Hydrogen in a spherical cavity with a screening cloud: Temple and Lehmann bounds

In atomic units, H = −½∇² − 1/r + 0.75 − 0.0625r² acts in the 3D continuum region r < 2, with ψ = 0 at r = 2. The terms after the first two are the potential of a uniform cloud of charge −1 that fills the ball. Enclose E, the lowest level with ℓ = 3. Levels are counted within that sector.

Bounds, including intermediate ones, are rounded outwards (lower ones down, upper ones up). Gaps and percentages come from the printed numbers.

If E < ρ ≤ E₂, the second level, then (H − E)(H − ρ) ≥ 0. That gives Temple's E ≥ ⟨H⟩ − variance/(ρ − ⟨H⟩) whenever ⟨H⟩ < ρ. The terms 0.75 − 0.0625r² are at least 0.5. Removing the wall at r = 2 lowers every level, to the Coulomb level n = 3 + 2 = 5, so E₂ ≥ −1²/(2·5²) + 0.5 = 0.4800. A share 0.048 of the kinetic energy holds −1/r above its level n = 4, −0.03125/0.048. The other 0.952 sees the empty cavity, whose second level exceeds 13.56, so E₂ ≥ 0.952·13.56 − 0.03125/0.048 + 0.5 ≥ 12.75. The tangent 1/r ≤ (27/32)/r² + 8/27 turns the empty cavity's Bessel order 7/2 into 13/4. That function's second positive zero exceeds 10.09, so E₂ ≥ 10.09²/8 − 8/27 + 0.5 ≥ 12.92. Rounding down, take ρ = 12.9.

Put r = 2x and write the radial function as r³ f(x). On 0 < x < 1,
  Hf = [−x f″ − 8f′ − (4 − 6x + 2x³)f]/(8x).
The measure is x⁸ dx, and f needs f(1) = 0. The first three basis functions are
  f₁ = 1 − x,  Hf₁ = (1/2)/x + 5/4 − (3/4)x − (1/4)x² + (1/4)x³
  f₂ = x − x²,  Hf₂ = −1/x + 7/4 + (5/4)x − (3/4)x² − (1/4)x³ + (1/4)x⁴
  f₃ = x² − x³,  Hf₃ = −9/4 + (13/4)x + (5/4)x² − (3/4)x³ − (1/4)x⁴ + (1/4)x⁵
i, j | ⟨fᵢ, fⱼ⟩ | ⟨fᵢ, Hfⱼ⟩ | ⟨Hfᵢ, Hfⱼ⟩
1, 1 | 1/495 | 157/11440 | 40741/288288
1, 2 | 1/660 | 3967/360360 | 75533/549120
2, 2 | 1/858 | 3343/360360 | 357757/2513280
1, 3 | 1/858 | 271/30030 | 1202479/8910720
2, 3 | 1/1092 | 691/87360 | 5705419/39207168
3, 3 | 1/1365 | 56867/8168160 | 17831903/116396280

Alone, f₁ has ⟨H⟩ = 1413/208 ≈ 6.79 and variance 23.81. Subtracting 23.81/6.11 ≈ 3.90 gives E ≥ 2.89.
The 2×2 secular equation 15288ε² − 357700ε + 1591435 = 0 has roots 5.9749 and 17.423 (rounded up), so E ≤ 5.9749. Lehmann's vector, which maximizes the Temple bound, is near
  f = 11f₁ − 9f₂ = 11 − 20x + 9x²,
  Hf = (29/2)/x − 2 − (39/2)x + 4x² + 5x³ − (9/4)x⁴,
with ⟨H⟩ = 33489/5600 ≈ 5.98018 and variance 0.12935. Subtracting 0.12935/6.9198 ≈ 0.01869 gives E ≥ 5.9614.
The 3×3 secular equation ε³ − 54.1366ε² + 752.303ε − 2775.53 ≈ 0 has roots 5.9747, 13.342 and 34.821 (rounded up), so E ≤ 5.9747. Lehmann's vector is near
  f = 8f₁ − 10f₂ + 3f₃ = 8 − 18x + 13x² − 3x³,
  Hf = 14/x − 57/4 − (35/4)x + (37/4)x² + (9/4)x³ − (13/4)x⁴ + (3/4)x⁵,
with ⟨H⟩ ≈ 5.9841 and variance 0.1368. Subtracting 0.1368/6.916 ≈ 0.0198 gives E ≥ 5.9643.

More polynomials close the gap, which is given relative to Δ = E₂ − E ≈ 7.31:
functions | Ritz upper | Temple with Ritz's vector | Lehmann lower | gap/Δ | seconds
1 | 6.8 | 2.8 | 2.8 | 0.55 | 0.001
2 | 5.975 | 5.935 | 5.961 | 0.0019 | 0.002
3 | 5.9747 | 5.9456 | 5.9651 | 0.0013 | 0.003
4 | 5.971961 | 5.971550 | 5.971865 | 1.3e-5 | 0.005
6 | 5.97194909 | 5.97194834 | 5.97194886 | 3.1e-8 | 0.007

The lower bound that each floor gives, with three functions (the last is min Hψ/ψ for a polynomial with one node):
floor | ρ | Lehmann
free atom | 0.48 | no bound
shared kinetic energy | 12.75 | 5.96472
inverse-square tangent | 12.92 | 5.96517
local energy | 13.28 | 5.96639
At ρ = 12.9, raising the lower bound from 5.9651 to 5.97194886 closes 71% of the 3-function gap.

The sector's lowest level of H + g/r is concave in g, with slope ⟨1/r⟩. Local-energy bounds put it above 6.048292 at g = 0.1, above 5.895526 at g = −0.1 and below 5.971950 at g = 0. The two chords give 0.76342 ≤ ⟨1/r⟩ ≤ 0.76424.